Hydrogen in a spherical cavity with a harmonic potential and a Neumann wall: local-energy bounds

In atomic units, H = −½∇² − 1/r + 0.00125r² acts in the 3D continuum region r < 5, with ∂ψ/∂r = 0 at r = 5. Bound E, the lowest level with ℓ = 0, from both sides. Levels are counted within that sector.

Bounds are rounded outwards (lower ones down, upper ones up). Gaps come from the printed numbers.

Put r = 5x and write the radial function as f(x). On 0 < x < 1,
  Hf = [−16x f″ − 32f′ − (160 − 25x³)f]/(800x).
The boundary condition is f′(1) = 0. If f > 0 inside, E lies between the extremes of the local energy e = Hf/f (Barta). For e to stay finite, f needs f′(0) = −5f(0) (the cusp).

For f = a₀ + a₁x + a₂x² that means 5a₀ + a₁ = 0 and a₁ + 2a₂ = 0, so f = 2 − 10x + 5x². It has a zero between 0 and 1/2, since f(1/2) = −7/4, and gives no bound.

Degree 7 allows:
  f = 57 − 285x + 697x² − 1064x³ + 1071x⁴ − 692x⁵ + 260x⁶ − 43x⁷,
  f′ = −285 + 1394x − 3192x² + 4284x³ − 3460x⁴ + 1560x⁵ − 301x⁶,
  f″ = 1394 − 6384x + 12852x² − 13840x³ + 7800x⁴ − 1806x⁵,
  800x·Hf = −21312x + 92768x² − 171055x³ + 153675x⁴ − 46575x⁵ − 29672x⁶ + 33655x⁷ − 17300x⁸ + 6500x⁹ − 1075x¹⁰,
  e = (−21312 + 92768x − 171055x² + 153675x³ − 46575x⁴ − 29672x⁵ + 33655x⁶ − 17300x⁷ + 6500x⁸ − 1075x⁹)/(45600 − 228000x + 557600x² − 851200x³ + 856800x⁴ − 553600x⁵ + 208000x⁶ − 34400x⁷).
Expand both polynomials in x^j(1 − x)^(9 − j):
j | numerator | denominator | ratio
0 | −21312 | 45600 | −0.4674
1 | −99040 | 182400 | −0.5430
2 | −196143 | 375200 | −0.5228
3 | −236414 | 498400 | −0.4743
4 | −206984 | 436800 | −0.4739
5 | −135899 | 264000 | −0.5148
6 | −59408 | 116000 | −0.5121
7 | −16875 | 35200 | −0.4794
8 | −3697 | 7200 | −0.5135
9 | −391 | 800 | −0.4888
The denominators are positive, so f has no other zero and e is a weighted mean of the ratios. Rows 1 and 0, rounded outwards, prove −0.5430 ≤ E ≤ −0.4673. Subdivision sharpens that to −0.5088 ≤ E ≤ −0.4673, with e least near x = 0.27.

The next level in the sector is Δ ≈ 0.345 higher. Polynomials fitted to flatten e about a numerical solution's energy, checked exactly, give:
degree | lower | upper | gap/Δ | seconds
4 | −0.84 | −0.08 | 2.2 | 0.007
6 | −0.524 | −0.465 | 0.17 | 0.008
8 | −0.5029 | −0.5007 | 0.0064 | 0.01
10 | −0.501857 | −0.501809 | 1.4e-4 | 0.02
13 | −0.501833377 | −0.501833296 | 2.3e-7 | 0.03

At E ≈ −0.5018 the eigenfunction's series begins 1 − 5x + 12.5x² − 20.9x³ + 26.2x⁴ − 26.5x⁵, and f/57 begins 1 − 5x + 12.2x² − 18.7x³ + 18.8x⁴ − 12.1x⁵. The printed f of degree 7 has ⟨r⟩ ≈ 1.585, against 1.579 for the eigenfunction (both uncertified). Its bounds are 0.12 Δ apart, while its mean energy is only 5.1e-5 Δ above E (from unrounded values).

The sector's lowest level of H + g/r is concave in g, with slope ⟨1/r⟩. Local-energy bounds put it above −0.49217 at g = 0.01, above −0.51163 at g = −0.01 and below −0.50183 at g = 0. The two chords give 0.966 ≤ ⟨1/r⟩ ≤ 0.980.